Kambe's coupling scheme for a Heisenberg magnet on a graph of six sites and 14 bonds

Site i has spin sᵢ and spin vector Sᵢ (ħ = 1). Find the lowest eigenvalue E₀, and the fields h at which the magnetization jumps when −hΣᵢ Sᵢᶻ is added, for
  (a) H = 6S₁·S₃ + 5S₁·S₄ + 2S₁·S₅ + 2S₁·S₆ + 6S₂·S₃ + 5S₂·S₄ + 2S₂·S₅ + 2S₂·S₆ + 5S₃·S₄ + 2S₃·S₅ + 2S₃·S₆ + 2S₄·S₅ + 2S₄·S₆ + 3S₅·S₆, with all spins 1
  (b) H = −2S₁·S₃ + 2S₁·S₄ + 3S₁·S₅ + 3S₁·S₆ − 2S₂·S₃ + 2S₂·S₄ + 3S₂·S₅ + 3S₂·S₆ + 2S₃·S₄ + 3S₃·S₅ + 3S₃·S₆ + 3S₄·S₅ + 3S₄·S₆ + S₅·S₆, with all spins 1
  (c) H = 2S₁·S₃ + 4S₁·S₄ + 2S₁·S₅ + 2S₁·S₆ + 2S₂·S₃ + 4S₂·S₄ + 2S₂·S₅ + 2S₂·S₆ + 4S₃·S₄ + 2S₃·S₅ + 2S₃·S₆ + 2S₄·S₅ + 2S₄·S₆ + S₅·S₆, with all spins 1/2
  (d) H = 5S₁·S₃ + 2S₁·S₄ + S₁·S₅ + S₁·S₆ + 5S₂·S₃ + 2S₂·S₄ + S₂·S₅ + S₂·S₆ + 2S₃·S₄ + S₃·S₅ + S₃·S₆ + S₄·S₅ + S₄·S₆ + S₅·S₆, with all spins 1

(a) Let A = S₁ + S₂, B = A + S₃, C = B + S₄, D = S₅ + S₆, S = C + D. Then
  H = 6A·S₃ + 5B·S₄ + 3S₅·S₆ + 2C·D = −3A² + (1/2)B² + (3/2)C² + (1/2)D² + S² − 17.
These squares commute, a group of spin p has the square p(p + 1), and only the triangle rule ties their spins. For each spin of each group, keep the least sum of the terms within it, with the spins of its two parts that reach it:
  For A, spin 0 gives 0; 1 gives −6; 2 gives −18
  For B, spin 0 from (1, 1) gives −6; 1 from (2, 1) gives −18 + 1 = −17; 2 from (2, 1) gives −18 + 3 = −15; 3 from (2, 1) gives −18 + 6 = −12
  For C, spin 0 from (1, 1) gives −17; 1 from (1, 1) gives −17 + 3 = −14; 2 from (1, 1) gives −17 + 9 = −8; 3 from (2, 1) gives −15 + 18 = 3; 4 from (3, 1) gives −12 + 30 = 18
  For D, spin 0 gives 0; 1 gives 1; 2 gives 3
  For S, spin 0 from (0, 0) gives −17; 1 from (0, 1) gives −17 + 1 + 2 = −14; 2 from (0, 2) gives −17 + 3 + 6 = −8; 3 from (1, 2) gives −14 + 3 + 12 = 1; 4 from (2, 2) gives −8 + 3 + 20 = 15; 5 from (3, 2) gives 3 + 3 + 30 = 36; 6 from (4, 2) gives 18 + 3 + 42 = 63

So E₀ = −17 − 17 = −34, at total spin 0. Minimizing each square separately would give −35, 2.9% too low. The slopes of the lower convex hull of the last line are the fields: the magnetization jumps to 1 at h = 3, to 2 at h = 6, to 3 at h = 9, to 4 at h = 14, to 5 at h = 21 and to 6 at h = 27.

(b) With the same groups,
  H = −2A·S₃ + 2B·S₄ + S₅·S₆ + 3C·D = A² − 2B² − (1/2)C² − D² + (3/2)S² − 2.
The least partial sums are
  For A, spin 0 gives 0; 1 gives 2; 2 gives 6
  For B, spin 0 from (1, 1) gives 2; 1 from (0, 1) gives −4; 2 from (1, 1) gives 2 − 12 = −10; 3 from (2, 1) gives 6 − 24 = −18
  For C, spin 0 from (1, 1) gives −4; 1 from (2, 1) gives −10 − 1 = −11; 2 from (3, 1) gives −18 − 3 = −21; 3 from (3, 1) gives −18 − 6 = −24; 4 from (3, 1) gives −18 − 10 = −28
  For D, spin 0 gives 0; 1 gives −2; 2 gives −6
  For S, spin 0 from (2, 2) gives −21 − 6 = −27; 1 from (3, 2) gives −24 − 6 + 3 = −27; 2 from (4, 2) gives −28 − 6 + 9 = −25; 3 from (4, 2) gives −28 − 6 + 18 = −16; 4 from (4, 2) gives −28 − 6 + 30 = −4; 5 from (4, 2) gives −28 − 6 + 45 = 11; 6 from (4, 2) gives −28 − 6 + 63 = 29

So E₀ = −27 − 2 = −29, at total spin 0 or 1. Minimizing each square separately would give −42, 45% too low. The magnetization jumps to 2 at h = 2, to 3 at h = 9, to 4 at h = 12, to 5 at h = 15 and to 6 at h = 18.

(c) With the same groups,
  H = 2A·S₃ + 4B·S₄ + S₅·S₆ + 2C·D = −A² − B² + C² − (1/2)D² + S² − 3.
The least partial sums are
  For A, spin 0 gives 0; 1 gives −2
  For B, spin 1/2 from (1, 1/2) gives −2 − 3/4 = −11/4; 3/2 from (1, 1/2) gives −2 − 15/4 = −23/4
  For C, spin 0 from (1/2, 1/2) gives −11/4; 1 from (3/2, 1/2) gives −23/4 + 2 = −15/4; 2 from (3/2, 1/2) gives −23/4 + 6 = 1/4
  For D, spin 0 gives 0; 1 gives −1
  For S, spin 0 from (1, 1) gives −15/4 − 1 = −19/4; 1 from (1, 1) gives −15/4 − 1 + 2 = −11/4; 2 from (1, 1) gives −15/4 − 1 + 6 = 5/4; 3 from (2, 1) gives 1/4 − 1 + 12 = 45/4

So E₀ = −19/4 − 3 = −31/4, at total spin 0. Minimizing each square separately would give −39/4, 26% too low. The magnetization jumps to 1 at h = 2, to 2 at h = 4 and to 3 at h = 10.

(d) With the same groups,
  H = 5A·S₃ + 2B·S₄ + S₅·S₆ + C·D = −(5/2)A² + (3/2)B² + (1/2)C² + (1/2)S² − 9.
The least partial sums are
  For A, spin 0 gives 0; 1 gives −5; 2 gives −15
  For B, spin 0 from (1, 1) gives −5; 1 from (2, 1) gives −15 + 3 = −12; 2 from (2, 1) gives −15 + 9 = −6; 3 from (2, 1) gives −15 + 18 = 3
  For C, spin 0 from (1, 1) gives −12; 1 from (1, 1) gives −12 + 1 = −11; 2 from (1, 1) gives −12 + 3 = −9; 3 from (2, 1) gives −6 + 6 = 0; 4 from (3, 1) gives 3 + 10 = 13
  For D, spin 0 gives 0; 1 gives 0; 2 gives 0
  For S, spin 0 from (0, 0) gives −12; 1 from (0, 1) gives −12 + 1 = −11; 2 from (0, 2) gives −12 + 3 = −9; 3 from (1, 2) gives −11 + 6 = −5; 4 from (2, 2) gives −9 + 10 = 1; 5 from (3, 2) gives 15; 6 from (4, 2) gives 13 + 21 = 34

So E₀ = −12 − 9 = −21, at total spin 0. Minimizing each square separately would give −24, 14% too low. The magnetization jumps to 1 at h = 1, to 2 at h = 2, to 3 at h = 4, to 4 at h = 6, to 5 at h = 14 and to 6 at h = 19.